Quantum Max Cut on a graph with 10 vertices and 16 edges, with weights

On 10 qubits, hᵢⱼ = (1 − SWAPᵢⱼ)/2 projects on a singlet. Bound the top eigenvalue λ of Σ w hᵢⱼ over the 16 edges:
w = 3 on 1–2, 4–5, 7–8, 9–10
w = 2 on 1–3, 2–6, 3–4, 3–7, 3–9, 5–6, 6–8, 6–10
w = 1 on 2–3, 3–5, 6–7, 6–9

Bounds are rounded outwards (lower ones down, upper ones up). Percentages come from the printed bounds, and the share of λ that the matching achieves is rounded down.

Any state's score bounds λ from below. A maximum cut, {1,4,6,7,9} | {2,3,5,8,10}, misses 2–3, 3–5, 6–7, 6–9, and scores 28/2 as a product state. Singlets on the matching 1–2, 3–9, 4–5, 6–10, 7–8 leave 1/4 on the other edges, and score 13 + 19/4 = 17.75.

From above, a star of d edges has Σh ≤ (d+1)/2, so the positive parts of 2⟨h⟩ − 1 form a fractional matching. Its dual, yᵢ + yⱼ ≥ w with y = 2 on {1,4,7,9} and 1 on {2,5,6,8,10} (0 elsewhere), gives λ ≤ (32 + 13)/2 = 22.5.

Squares of Hermitian operators are nonnegative, and expand by h² = h and {hᵢⱼ, hᵢₖ} = (hᵢⱼ + hᵢₖ − hⱼₖ)/2. Images are under the 8 symmetries generated by (7 9)(8 10), (1 4)(2 5) and (1 8)(2 7)(3 6)(4 10)(5 9).
  (9 − 7h₁,₂ − 5h₂,₆)² = 81 − 59.5h₁,₂ − 47.5h₂,₆ − 17.5h₁,₆, weight 2, 4 images
  (5 − 2(h₁,₃ + h₃,₄ + h₃,₇ + h₃,₉))² = 25 − 10(h₁,₃ + h₃,₄ + h₃,₇ + h₃,₉) − 2(h₁,₄ + h₁,₇ + h₁,₉ + h₄,₇ + h₄,₉ + h₇,₉), weight 5, 2 images
  (3 − 2(h₁,₂ + h₁,₃ + h₂,₃))² = 9 − 6(h₁,₂ + h₁,₃ + h₂,₃), weight 16, 4 images
The weighted sum is ≥ 0, with constant 4×2×81 + 2×5×25 + 4×16×9 = 1474. Dropping non-edges, each coefficient of −h should reach 73w:
  1–2, 4–5, 7–8, 9–10: 2×59.5 + 16×6 = 215, short by 4 each
  1–3, 3–4, 6–8, 6–10: 5×10 + 16×6 = 146
  2–3, 3–5, 6–7, 6–9: 16×6 = 96
  2–6, 3–7, 3–9, 5–6: 2×47.5 + 5×10 = 145, short by 1 each
Since h ≤ 1, λ ≤ (1474 + 20)/73 < 20.4658.

Diagonalization certifies 19.58772 ≤ λ ≤ 19.58773. Measured from the lower end, the stars are 15% off and these squares 4.5%. At level k of a hierarchy, a semidefinite program finds the best sum of squares of degree-k polynomials in Paulis or swaps:
  Pauli level 1 (12 moments): λ ≤ 26.0001, 33% off
  swap level 1 (121 moments, 0.1 s): λ ≤ 19.7381, 0.77% off
  Pauli level 2 (121 moments, 0.2 s): λ ≤ 19.5988, 0.057% off
  swap level 1 plus products of two edges (328 moments, 0.5 s): λ ≤ 19.58773, <0.001% off

Uncertified ⟨h⟩ at swap level 1 (in brackets, the top eigenstate), for one edge of each symmetry class: 0.85 (0.86) on 1–2, 0.57 (0.54) on 1–3, 0.07 (0.08) on 2–3, 0.59 (0.58) on 2–6.

Total spin 5 scores 0. For each lower total spin S, the top eigenvalue, and its bound from swap level 1 with ⟨hS²⟩ = S(S+1)⟨h⟩ imposed:
  S = 4, irrep [9,1], dimension 10 − 1 = 9: x/2 ≈ 6.396, where x² − 21x + 105 = 0; bound 6.603
  S = 3, irrep [8,2], dimension 45 − 10 = 35: 12.223; bound 12.429
  S = 2, irrep [7,3], dimension 120 − 45 = 75: 15.066; bound 15.953
  S = 1, irrep [6,4], dimension 210 − 120 = 90: 18.140; bound 18.650
  S = 0, irrep [5,5], dimension 252 − 210 = 42: 19.588; bound 19.718
Only S = 0 has a bound reaching λ.

By the printed squares alone, the matching achieves 17.75/20.4658 ≥ 86.7% of λ.